Relaxation rate of a birth–death process with saturating self-activation

A count n = 0, 1, 2, … rises by one at rate b(n) = 4 + n/(n + 1) (inflow + saturating self-activation) and falls by one at rate d(n) = 2n (decay). Bound the generator's gap Δ, with no cut-off on n.

Bounds are rounded outwards (lower ones down, upper ones up), and the constant B in Hardy's inequality is rounded up. Percentages come from the printed bounds.

For any observable f, the differences f(n+1) − f(n) decay under a tridiagonal matrix whose row n is −d(n), a(n) = b(n) + d(n+1), −b(n+1). Constants drop out, so its lowest level is Δ. A positive trial vector with successive ratios v(n) gives Chen's Barta-type bound Δ ≥ inf κ(n), κ = a(n) − d(n)/v(n−1) − b(n+1)v(n).
With v = 1, κ = (2n² + 6n + 3)/[(n + 1)(n + 2)], and runs 1.5, 11/6, 23/12, 1.95, 59/30, 83/42, …. Its least value is at n = 0, so Δ ≥ 3/2.

From π(n+1)/π(n) = b(n)/d(n+1), the equilibrium π runs 0.11, 0.23, 0.25, 0.20, 0.12, 0.056, 0.023, 0.0079, 0.0024, …, with median 2. Hardy's inequality gives Δ ≥ 1/(4B), where B is the largest product of a tail's probability and the resistance Σ1/(πb) between it and the median. From the unrounded π, the largest on each side are 0.113 × 3.19 for n ≤ 0 and 0.208 × 1.90 for n ≥ 4. So Δ ≥ 1/(4 × 0.396) ≥ 0.631.

To force κ ≥ x, take p(n) = b(n+1)v(n) from the pivots p(n) = a(n) − x − b(n)d(n)/p(n−1):
n | b | d | a | p at x = 1.86, rounded down | at 1.88, up
0 | 4 | 0 | 6 | 4.14 | 4.12
1 | 4.5 | 2 | 8.5 | 4.46 | 4.44
2 | 14/3 | 4 | 32/3 | 4.62 | 4.59
3 | 4.75 | 6 | 12.75 | 4.72 | 4.67
4 | 4.8 | 8 | 14.8 | 4.8 | 4.7
5 | 29/6 | 10 | 101/6 | 4.9 | 4.67
6 | 34/7 | 12 | 132/7 | – | 4.5
7 | 4.875 | 14 | 20.875 | – | 3.83
8 | 44/9 | 16 | 206/9 | – | 0.586
9 | 4.9 | 18 | 24.9 | – | −127
As p(5) ≥ b(6), continue with v = 1. Then κ(6 + j) − 1.86 ≥ (7j² + 105j + 342)/[50(j + 7)(j + 8)] ≥ 0, so Δ ≥ 1.86. The pivot −127 shows that a finite block has a level at or below 1.88, so Δ ≤ 1.88.

The same two tests, with x optimized:
pivots kept | tail v | Δ ≥ | Δ ≤ | width over the best upper bound | seconds
2 | 1 | 1.72 | 4.01 | 123% | 0.08
4 | 1 | 1.843 | 2.49 | 35% | 0.08
6 | 1 | 1.8650 | 2.02 | 8.3% | 0.08
8 | 1 | 1.86835 | 1.890 | 1.2% | 0.07
10 | 1 | 1.86867 | 1.8706 | 0.10% | 0.08
12 | 1 | 1.86869 | 1.86881 | 0.0064% | 0.08
14 | 1 | 1.86869 | 1.86870 | <0.001% | 0.08

So 1.86869 ≤ Δ ≤ 1.86870, a width of under 0.001% of the upper bound. Hardy reaches 34% of that bound, and v = 1 reaches 80%. The test function n has ⟨b⟩/Var n ≈ 4.60/2.46, about 1.00 times that bound (uncertified).